Lower bounds from smaller clusters, for charges (+4, −1, −1, −1) of masses (3, 3, 1, 1)

Four point charges move in continuous three-dimensional space, with H = Σ pᵢ²/2mᵢ + Σᵢ<ⱼ qᵢqⱼ/rᵢⱼ and ħ = 1. Particles 1 to 4 have charges +4, −1, −1, −1 and masses 3, 3, 1, 1. E is the bottom of the spectrum, at zero total momentum, with identical particles symmetric in space. Labels such as 12 name groups of particles. Bound E by splitting H.

Bounds are rounded outwards (lower ones down, upper ones up). Gaps, and percentages of them, come from the printed numbers.

If H is split into pieces, E is at least the sum of their ground energies. An attraction −g/r with kinetic energy νk²/2, where the momentum k is conjugate to the separation, has the ground energy −g²/(2ν). An isolated pair has ν = 1/mᵢ + 1/mⱼ:
attracting pairs | g | ν | energy alone
12 | 4 | 2/3 | −12
13, 14 | 4 | 4/3 | −6

Drop the repulsions (23, 24, 34) and divide each particle's kinetic energy equally among its attractions. Rounded down, the pairs get ν₁₂ = 4/9; ν₁₃ = ν₁₄ = 10/9, so E ≥ −½[16/(4/9) + 2 × 16/(10/9)] = −32.400. Better, particle 1 gives all to 12. Then ν₁₂ = 2/3; ν₁₃ = ν₁₄ = 1, and E ≥ −½[16/(2/3) + 2 × 16/1] = −28.000.

At zero total momentum p₁ can be eliminated, and any combination Σcₙpₙ with cⱼ − cᵢ = 1 (and c₁ = 0) is conjugate to the separation of i and j. A semidefinite program picks
k₁₂ = p₂ + 0.327p₃ + 0.327p₄, ν₁₂ = 0.647
k₁₃ = 0.088p₂ + p₃ + 0.106p₄, ν₁₃ = 1.249
k₁₄ = 0.088p₂ + 0.106p₃ + p₄, ν₁₄ = 1.249
To three decimals, Σνk² is 0.666p₂² + 1.332p₃² + 1.332p₄² + 0.666p₂·p₃ + 0.666p₂·p₄ + 0.668p₃·p₄, and twice the kinetic energy is 0.667p₂² + 1.333p₃² + 1.333p₄² + 0.667p₂·p₃ + 0.667p₂·p₄ + 0.667p₃·p₄. Unrounded, the latter minus the former is positive semidefinite. So E ≥ −½[16/0.647 + 2 × 16/1.249] ≥ −25.176.

A triple can also keep part of a repulsion. Each takes a positive part of the kinetic form, which fixes its three ν (rounded here, with their shares of the isolated values; the rest of each is spent in triples that lack that pair). Its energy is at least inf (hφ)/φ for its Hamiltonian h and any φ > 0 (Barta). Here log φ is a polynomial of 255 terms in compactified distances, and Bernstein expansions verify the infimum. With optimized shares:
123 (and likewise 124): potential −2/r₁₂ − 2.08/r₁₃ + 1/r₂₃, with ν₁₂ = 0.3318 (50%), ν₁₃ = 0.6286 (47%), ν₂₃ = 0.5456 (41%). Its pair 12 alone would have −6.028, and the triple is above −7.3415.
134: potential −1.92/r₁₃ − 1.92/r₁₄ + 1/r₃₄, with ν₁₃ = 0.6805 (51%), ν₁₄ = 0.6805 (51%), ν₃₄ = 0.9639 (48%). Its pair 13 alone would have −2.709, and the triple is above −3.8738.
So E ≥ −2 × 7.3415 − 3.8738 ≥ −18.557.

From above, 200 correlated Gaussians give E ≤ −18.376, in ball arithmetic. Relative to that energy:
pieces | E ≥ | gap | seconds
pairs, equal shares | −32.400 | 76% | –
pairs, tuned shares | −28.000 | 52% | –
pairs, mixed momenta | −25.176 | 37% | 0.02
triples | −18.557 | 0.98% | 34
Thus −18.557 ≤ E ≤ −18.376, from the row for triples. Triples close 97% of the gap that pairs leave.

The rest is uncertified. The triples' own trial energies add up to −18.481, so up to about 42% of their gap comes from bounding them, and the rest from the splitting. With the repulsions dropped, the best triples would give about −25.0. In the Gaussian state the repulsion is 4.10 (23, 24) and 1.41 (34), or 81% of the pairs' gap of 6.800. Each triple's mean in that state exceeds its bound. The last column is the loss, relative to |E|, of the best splitting without that triple and its copies.
triple | mean | excess, over all copies | loss without it
123 (×2) | −7.2719 | 0.1392 | 26%
134 | −3.8329 | 0.0409 | 8.3%

The relaxations' optimal ⟨1/r⟩, beside the Gaussian state's:
pairs | coupling | pairs' optimum | triples' optimum | Gaussians
12 | −4 | 6.18 | 5.9 | 5.87
13, 14 | −4 | 3.20 | 2.4 | 2.35
23, 24 | +1 | dropped | 2.0 | 2.05
34 | +1 | dropped | 1.4 | 1.41